²⁹Si in the d5/2–s1/2 shell model with a surface delta force

²⁹Si is modelled as six protons and seven neutrons outside an inert ¹⁶O core, in the finite basis of the orbits 0d5/2 and 1s1/2 at ε = 0 and 0.9 MeV. They interact only through the surface delta force −4πA δ(Ω₁₂), with all radial integrals set to 1 and A = 1.2 MeV for pairs of isospin 0 and 1 MeV for isospin 1. Bound the ground-state energy E, the lowest of 34 levels.

After allowing for any numerical error, bounds are rounded outwards (lower ones down, upper ones up). Gaps come from the printed numbers.

Diagonal elements of the interaction V, in MeV:
d5/2–d5/2, J = 0…5: −3.00, −1.95, −0.69, −1.10, −0.29, −1.71
d5/2–s1/2, J = 2, 3: −0.96, −2.40 (T = 0) and −1.20, 0 (T = 1)
s1/2–s1/2, J = 0, 1: −1.00, −1.20
Between J = 0 pairs in d5/2, s1/2, V ≈ [−3.00, −1.73; −1.73, −1.00].

Average over all determinants of protons (d5/2)⁶, neutrons (d5/2)⁶ (s1/2)¹. Pair counts times means of the unrounded V, isospin 0 then 1, are 21·(−1.542857) + 45·(−0.600000) for d5/2–d5/2 and 3·(−1.800000) + 9·(−0.500000) for d5/2–s1/2. With Σε = 0.9, this centroid gives E ≤ −68.39.

H is the sum over 78 pairs of V + (ε₁ + ε₂)/12, whose lowest eigenvalues, with their (J, T), are at least −3.964 (0, 1), −3.419 (3, 0), −2.993 (1, 0) and −1.839 (2, 1). So E ≥ 78·(−3.964) ≥ −309.20. By Sasaki's bound one pair state holds at most (13 − 1)/2 = 6 pairs, so filling the multiplets gives E ≥ 18·(−3.964) + 42·(−3.419) + 18·(−2.993) ≥ −268.83.

Minimizing ⟨H⟩ over two-body density matrices that obey necessary conditions gives a lower bound. Coupled to good angular momentum, the matrix has 16 entries, with ⟨T²⟩ ≥ 3/4. D, Q and G require ⟨O†O⟩ ≥ 0 for O = aa, a†a† and a†a, and T1 and T2 require ⟨O†O + OO†⟩ ≥ 0 for a†a†a† and a†a†a, in blocks labelled by the rank and isospin of O. Where a row's optimum clearly violates a block not yet imposed, one is named.
conditions | blocks, largest size | E ≥ | gap | violated eigenvalue | time
D | 8, 2 | −309.16 | 5619% | G(1, 0): −9.1 | 10 ms
DQ | 16, 2 | −75.21 | 62% | G(1, 0): −0.26 | 20 ms
DG | 20, 3 | −79.17 | 156% | Q(3, 0): −0.14 | 20 ms
DQG | 28, 3 | −73.56 | 23% | T2(5/2, 1/2): −0.053 | 30 ms
+T1 | 40, 6 | −73.56 | 23% | T2(5/2, 1/2): −0.053 | 30 ms
+T2 | 55, 18 | −73.29 | 16% | – | 0.1 s
From above, Hartree–Fock (0.1 s) gives −70.64 and diagonalization (34 states, 10 ms) gives −72.60. So −73.29 ≤ E ≤ −72.60 MeV, with the lower bound from the +T2 row, whose own certificate isn't printed. Gaps to that upper bound are shares of 4.21 MeV, the trial state's gain below the centroid.

In the trial state, the DQG certificate's squares make up its gap of 0.96 MeV (G 67%, Q 33%). Of its 12 G blocks, this matters most. Listed, from unrounded values, are the lowest eigenvalue at the DQ optimum, the MeV lost if the block is dropped, its squares' value in the trial state, and the main transitions in its leading square.
block | eigenvalue | loss | value | transitions
(1, 0) | −0.26 | 0.63 | 0.63 | 82% d5/2→d5/2, 18% s1/2→s1/2

The orbits' occupations (uncertified), and the number of pairs in the fullest J = 0 isotriplet, with I the total spin:
optimum | d5/2 | s1/2 | pairs | ⟨I²⟩
DQ | 10.05 | 2.95 | 4.84 | −17.9
DQG | 10.14 | 2.86 | 2.96 | 3.4
+T1 | 10.14 | 2.86 | 2.96 | 3.4
+T2 | 10.20 | 2.80 | 3.02 | 2.4
Hartree–Fock | 10.34 | 2.66 | 2.37 | 10.6
diagonalization | 10.43 | 2.57 | 2.80 | 0.8

With ⟨H⟩ ≤ −72.6 added, the last rung proves that the lowest state has, on average, 9.52 to 10.99 nucleons in d5/2 and 2.01 to 3.48 in s1/2. So d5/2 holds at least 1.01 fewer than the 12 of simple filling.